Is there a complete gap above band 1 of a hexagonal lattice with plane group p3m1?

An atom in the infinite continuum has H = −∇² + V with

V = −[cos x + cos y + cos(x − y)] − 0.8 [cos(2x − y) + cos(x − 2y) + cos(x + y)] − 0.2 [sin(3x − 2y) − sin(3x − y) + sin(2x − 3y) − sin(2x + y) − sin(x − 3y) + sin(x + 2y)].

The coordinates are the phases bᵢ·r of the cell's reciprocal basis, so ∇² = ∂x² + ∂x∂y + ∂y², with energies in units of ħ²b₁²/2m. Reciprocal vectors G = (h, j) have integer entries, and |G|² = h² + hj + j². Bound Δ = min E₂(k) − max E₁(k), over the whole Brillouin zone of the primitive cell.

Bounds are rounded outwards (lower ones down, upper ones up), and squared distances are rounded up. Percentages and bounds on Δ come from the printed numbers, unless marked “before rounding” or “by slope”.

Term by term V ≥ −(1×3 + 0.8×3 + 0.2×6) = −6.6, and subdividing the cell proves V ≥ v = −5.41. Treated as separate oscillators (uncertified), the wells give Δ ≈ 3.2.

well at (in units of π) | per primitive cell | V | curvatures κ | quanta √(2κ) | lowest level
(0, 0) | 1 | −5.40 | 5.10, 5.10 | 3.19, 3.19 | −2.21
(4/3, 2/3) | 1 | −1.94 | 6.49, 6.49 | 3.60, 3.60 | 1.66
(0.42, 1.21) | 3 | 0.01 | 0.568, 1.60 | 1.07, 1.79 | 1.44

Symmetry and time reversal leave 1/12 of the zone, a triangle with corners Γ = (0, 0), M = (1/2, 0) and K = (1/3, 1/3), where |k|² ≤ 1/3. Plane waves up to a cutoff give upper bounds. On the rest H(k) ≥ d(G) = (|G| − |k|max)² − 5.41. If every d exceeds 0, subtracting Σ V|G⟩⟨G|V/(d) over them (Schur) gives a lower matrix, whose levels below 0 are lower bounds at every k. Where a coarse search puts the edges, the two matrices give:

G² up to | waves | least d | E₁ at K | E₂ at M
3 | 13 | (√4 − 0.577)² − 5.41 ≈ −3.4 | ≤ −2.01, no lower bound | ≤ 0.45, no lower bound
4 | 19 | (√7 − 0.577)² − 5.41 ≈ −1.1 | ≤ −2.33, no lower bound | ≤ 0.16, no lower bound
13 | 55 | (√16 − 0.577)² − 5.41 ≈ 6.3 | [−2.5416, −2.5351] | [−0.145, −0.132]
27 | 97 | (√28 − 0.577)² − 5.41 ≈ 16.8 | [−2.53817, −2.53810] | [−0.13891, −0.13875]

With 97 waves, the symmetry points and corners show that Δ ≤ −0.13 + 2.54 = 2.41:

k | levels for V = 0 | E₁ | E₂
Γ | 0, 1 (×6) | [−2.54, −2.53] | [−0.11, −0.10]
M | 1/4 (×2) | [−2.54, −2.53] | [−0.14, −0.13]
K | 1/3 (×3) | [−2.54, −2.53] | [−0.13, −0.12]

In between, use that H(k) − |k|² is affine in k. Cut the domain into six cells and freeze the lowest state of each centre. Its energy is at least E₁ and convex in k, so the corners prove E₁ ≤ −2.51, as the two worst cells each keep the better bound that the same test gave on a larger cell, from which they were cut:

corners | top Ritz value there | bound kept from a larger cell
Γ, (1/4, 0), (1/12, 1/12) | −2.52, −2.52, −2.53 | –
(1/12, 1/12), (1/4, 0), (1/6, 1/6) | −2.53, −2.53, −2.53 | –
(1/6, 1/6), (1/3, 1/12), K | −2.52, −2.52, −2.50 | −2.51 on (1/6, 1/6), M, K
(1/4, 0), (1/3, 1/12), (1/6, 1/6) | −2.53, −2.53, −2.53 | –
(1/4, 0), M, (1/3, 1/12) | −2.52, −2.52, −2.53 | –
(1/3, 1/12), M, K | −2.52, −2.52, −2.50 | −2.51 on (1/6, 1/6), M, K

For E₂, cut the domain afresh, and in each cell add to the lower matrix a large multiple of the projector on the centre's lowest state. That has rank one, so the least eigenvalue μ is still at most E₂. For any point c, μ − |k − c|² is concave in k, so its least value at the corners bounds the whole cell. With rounded entries this gives E₂ ≥ −0.18:

corners | μ there | c | squared distance to c | least difference
Γ, (1/4, 0), (1/6, 1/6) | −0.13, −0.13, −0.14 | (0.09, 0.09) | 0.03, 0.02, 0.02 | −0.16
(1/6, 1/6), (1/3, 1/12), K | −0.14, −0.14, −0.16 | (0.27, 0.27) | 0.04, 0.03, 0.02 | −0.18
(1/4, 0), (1/3, 1/12), (1/6, 1/6) | −0.13, −0.14, −0.13 | (0.29, 0.08) | 0.02, 0.01, 0.02 | −0.15
(1/4, 0), M, (1/3, 1/12) | −0.14, −0.16, −0.14 | (0.42, 0) | 0.03, 0.01, 0.01 | −0.17
(1/3, 1/12), (5/12, 1/6), K | −0.15, −0.14, −0.15 | (0.33, 0.21) | 0.02, 0.01, 0.02 | −0.17
(1/3, 1/12), M, (5/12, 1/6) | −0.14, −0.15, −0.14 | (0.46, 0.04) | 0.02, 0.01, 0.02 | −0.16

Conversely, E₁ ≥ −2.53817 at K and E₂ ≤ −0.13875 at M, so Δ ≤ 2.39942. The slack is the distance to that, as a share of its size. Now bisect the worst cell repeatedly, each half keeping its parent's bound if that is better. Here the corner values and distances aren't rounded. For comparison, the last column uses only that √(E + 5.41) has slope at most 1 in k, with at least as many cells.

cells | max E₁ ≤ | min E₂ ≥ | Δ ≥ | slack | time | Δ ≥, by slope
1 + 1 | −2.41 | −0.29 | 2.12 | 12% | 12 ms | −0.37
6 + 6 | −2.510 | −0.169 | 2.341 | 2.4% | 92 ms | 1.07
24 + 24 | −2.5312 | −0.1403 | 2.3909 | 0.36% | 0.4 s | 1.74
100 + 100 | −2.5364 | −0.1390 | 2.3974 | 0.084% | 1.7 s | 2.07
400 + 100 | −2.53782 | −0.13891 | 2.39891 | 0.021% | 3.2 s | 2.24

So 2.39891 ≤ Δ ≤ 2.39942, and the gap is complete. Before rounding, the cutoff's uncertainty in the two levels behind the upper bound makes up 44% of this interval. Discarding the cells whose bounds rule them out puts the minimum within 0.073 of M, up to symmetry. The oscillator estimate is about 1.3 times the gap.

The same proof at other depths gives:

V scaled by | max E₁ | min E₂ | Δ
0.25 | [−0.10, −0.09] | [0.35, 0.36] | [0.44, 0.46]
0.5 | [−0.79, −0.78] | [0.37, 0.38] | [1.15, 1.17]
0.75 | [−1.63, −1.61] | [0.23, 0.24] | [1.84, 1.87]
1 | [−2.53817, −2.53782] | [−0.13891, −0.13875] | [2.39891, 2.39942]